Onsager's lower bound for the mercury atom

The mercury atom has 80 electrons and a fixed nucleus, with H = Σᵢ(−½∇ᵢ² − 80/rᵢ) + W (continuum, nonrelativistic, atomic units), where W sums 1/rᵢⱼ over 3160 pairs. Bound its lowest energy E by replacing W with a one-electron potential.

Bounds are rounded outwards (lower ones down, upper ones up). Gaps and percentages come from the printed numbers.

The Hartree–Fock determinant [Xe] 4f¹⁴ 5d¹⁰ 6s² ¹S gives E ≤ −18408. Its repulsion, 7033, is a spherical Hartree energy of 7378 less X = 345 for exchange and self-interaction. Dropping W leaves hydrogenic shells with 2, 8, 18, 32 and 20 electrons, so E ≥ −80²(2/2 + 8/8 + 18/18 + 32/32 + 20/50) = −28160.

Smear each electron into a unit cloud ∝ exp(−|x − xᵢ|²/s²). By Newton's theorem two clouds repel by at most 1/rᵢⱼ, and the 80 clouds minus any screening charge σ have positive Coulomb energy, a square that we drop. If σ is a sum of Gaussians with charges q and radii a,

W ≥ Σᵢu(rᵢ) − D,  u(r) = Σq erf(r/√(a² + s²))/r − 1/(√(2π)s),  D = ΣΣqq′/√(π(a² + a′²)).

The electrons are now independent, so E is at least the sum of the 80 lowest levels of −½∇² − 80/r + u, less D. One Gaussian, with q = 59.1, a = 0.23 and s = 0.066, makes u = 59.1 erf(r/√0.057256)/r − 1/(0.066√(2π)) and D = 59.1²/(0.23√(2π)) ≤ 6058.39. Sturm counts bound the levels from below, per electron: 1s² −2928.11, 2s² −537.56, 2p⁶ −534.72, 3s² −128.56, 3p⁶ −123.61, 3d¹⁰ −112.91, 4s² −40.55, 4p⁶ −37.27, 4d¹⁰ −30.44, 5s² −23.38, 5p⁶ −22.09, 4f¹⁴ −20.70, 5d¹⁰ −19.55, 6s² −16.54, so E ≥ −13574.34 − 6058.39 ≥ −19633.

Mean radii run from 0.019 to 3.3, so let each electron take, at each r, the allowed s that makes u largest. Each row refits the parameters (the first four rows start from the later ones), and its gap is measured from −18408.

Gaussians in σ | total charge | allowed widths | E ≥ | gap | gap/X | seconds
1 | 59.1 | 0.066 | −19633 | 1225 | 3.55 | 0.5
5 | 78.48 | 0.051 | −19152 | 744 | 2.16 | 0.6
4 | 79.1 | 0.03, 0.11 | −18885 | 477 | 1.38 | 0.8
5 | 78.6 | 0.022, 0.054, 0.15 | −18819 | 411 | 1.19 | 0.9
1 | 57.8 | all | −19397 | 989 | 2.87 | 0.4
2 | 71.3 | all | −18823 | 415 | 1.20 | 0.5
3 | 76.1 | all | −18761 | 353 | 1.02 | 1
4 | 78.7 | all | −18745 | 337 | 0.977 | 2
5 | 79.4 | all | −18743 | 335 | 0.971 | 2

Of the first row's gap, more Gaussians alone remove 39%, free widths alone 19%, and both 73%.

With the single width 0.051, (q, a) = (0.78, 0.053), (5.5, 0.063), (16.6, 0.13), (34, 0.36), (21.6, 1.1) gives D ≤ 6911.69 and, per electron, the lower bounds 1s² −2860.76, 2s² −493.64, 2p⁶ −484.73, 3s² −119.13, 3p⁶ −111.95, 3d¹⁰ −95.59, 4s² −30.74, 4p⁶ −27.34, 4d¹⁰ −20.37, 5s² −10.99, 4f¹⁴ −10.66, 5p⁶ −9.87, 6s² −8.15, 5d¹⁰ −8.10, so E ≥ −12240.00 − 6911.69 ≥ −19152.

The last row's (q, a) = (1.6, 0.018), (5.7, 0.051), (15.6, 0.13), (34.8, 0.36), (21.7, 1.1) gives D ≤ 7327.68 (the unrounded sum of self-energies near 56.7, 254, 747, 1342, 171 and cross terms near 190, 215, 174, 35.6, 718, 616, 127, 1600, 345, 736). At a few radii, with one term for each Gaussian and the smeared electron's self-energy last, adding the terms as rounded:

r | best s | u(r) | screened charge 80 − ru
0.01 | 0.013 | 76 + 121 + 134 + 109 + 22 − 31 = 431 | 75.7
0.03 | 0.018 | 48 + 108 + 132 + 109 + 22 − 22 = 397 | 68.1
0.1 | 0.038 | 16.0 + 55.5 + 109.8 + 105.8 + 22.2 − 10.5 = 298.8 | 50.1
0.3 | 0.090 | 5.3 + 19.0 + 51.6 + 86.7 + 21.7 − 4.4 = 179.9 | 26.0
1 | 0.32 | 1.60 + 5.70 + 15.60 + 34.68 + 16.99 − 1.25 = 73.32 | 6.7
3 | 1.2 | 0.53 + 1.90 + 5.20 + 11.59 + 7.17 − 0.33 = 26.06 | 1.8

Its lowest levels, beside those of the bare nucleus:

subshell | electrons | −80²/2n² | level ≥ | running sum
1s | 2 | −3200 | −2783.57 | −5567.14
2s | 2 | −800 | −470.58 | −6508.30
2p | 6 | −800 | −454.38 | −9234.58
3s | 2 | −356 | −112.36 | −9459.30
3p | 6 | −356 | −104.36 | −10085.46
3d | 10 | −356 | −89.02 | −10975.66
4s | 2 | −200 | −24.94 | −11025.54
4p | 6 | −200 | −21.37 | −11153.76
4d | 10 | −200 | −14.68 | −11300.56
4f | 14 | −200 | −5.56 | −11378.40
5s | 2 | −128 | −4.15 | −11386.70
5p | 6 | −128 | −2.93 | −11404.28
5d | 10 | −128 | −0.96 | −11413.88
6s | 2 | −88.9 | −0.50 | −11414.88

So E ≥ −11414.88 − 7327.68 ≥ −18743, and the gap of 335 is 1.8% of the upper bound's size and 4.8% of the repulsion. Deleting each Gaussian in turn, without refitting, costs 63, 373, 1233, 1941 and 210.

Evaluating each step in the determinant splits the gap (uncertified):

source | first row | last row
smearing | 486 | 145
square: clouds about their mean | 275 | 185
square: that mean minus σ | 350 | 2
the rest: orbital relaxation, mesh and rounding | 114 | 3

The hole energy, u minus the potential of σ, stands in for exchange. Per electron:

orbital | ⟨r⟩ | s there | exchange | hole energy | ratio
1s | 0.019 | 0.015 | −28.1 | −42.5 | 1.5
2s | 0.080 | 0.033 | −11.6 | −20.1 | 1.7
2p | 0.067 | 0.029 | −11.5 | −22.3 | 1.9
3s | 0.20 | 0.064 | −5.84 | −10.6 | 1.8
3p | 0.19 | 0.062 | −5.70 | −11.1 | 1.9
3d | 0.17 | 0.056 | −5.53 | −11.7 | 2.1
4s | 0.44 | 0.12 | −3.09 | −5.59 | 1.8
4p | 0.44 | 0.12 | −2.93 | −5.60 | 1.9
4d | 0.45 | 0.13 | −2.64 | −5.48 | 2.1
4f | 0.47 | 0.13 | −2.16 | −5.08 | 2.4
5s | 1.0 | 0.32 | −1.16 | −2.28 | 2.0
5p | 1.1 | 0.35 | −1.01 | −2.10 | 2.1
5d | 1.4 | 0.45 | −0.666 | −1.59 | 2.4
6s | 3.3 | 1.3 | −0.184 | −0.514 | 2.8

Summed over the determinant's electrons, hole energies overshoot exchange by 29, 82, 104, 90, 18 and 0.66 in shells n = 1, 2, 3, 4, 5 and 6. The Thomas–Fermi energy −0.768745 × 80^(7/3) = −21199 is provably too low, and with Scott's term 80²/2 it becomes −17999, which is provably too high. The gap is 1284 times the 6s orbital's binding energy, 0.261, far too coarse for ionization energies.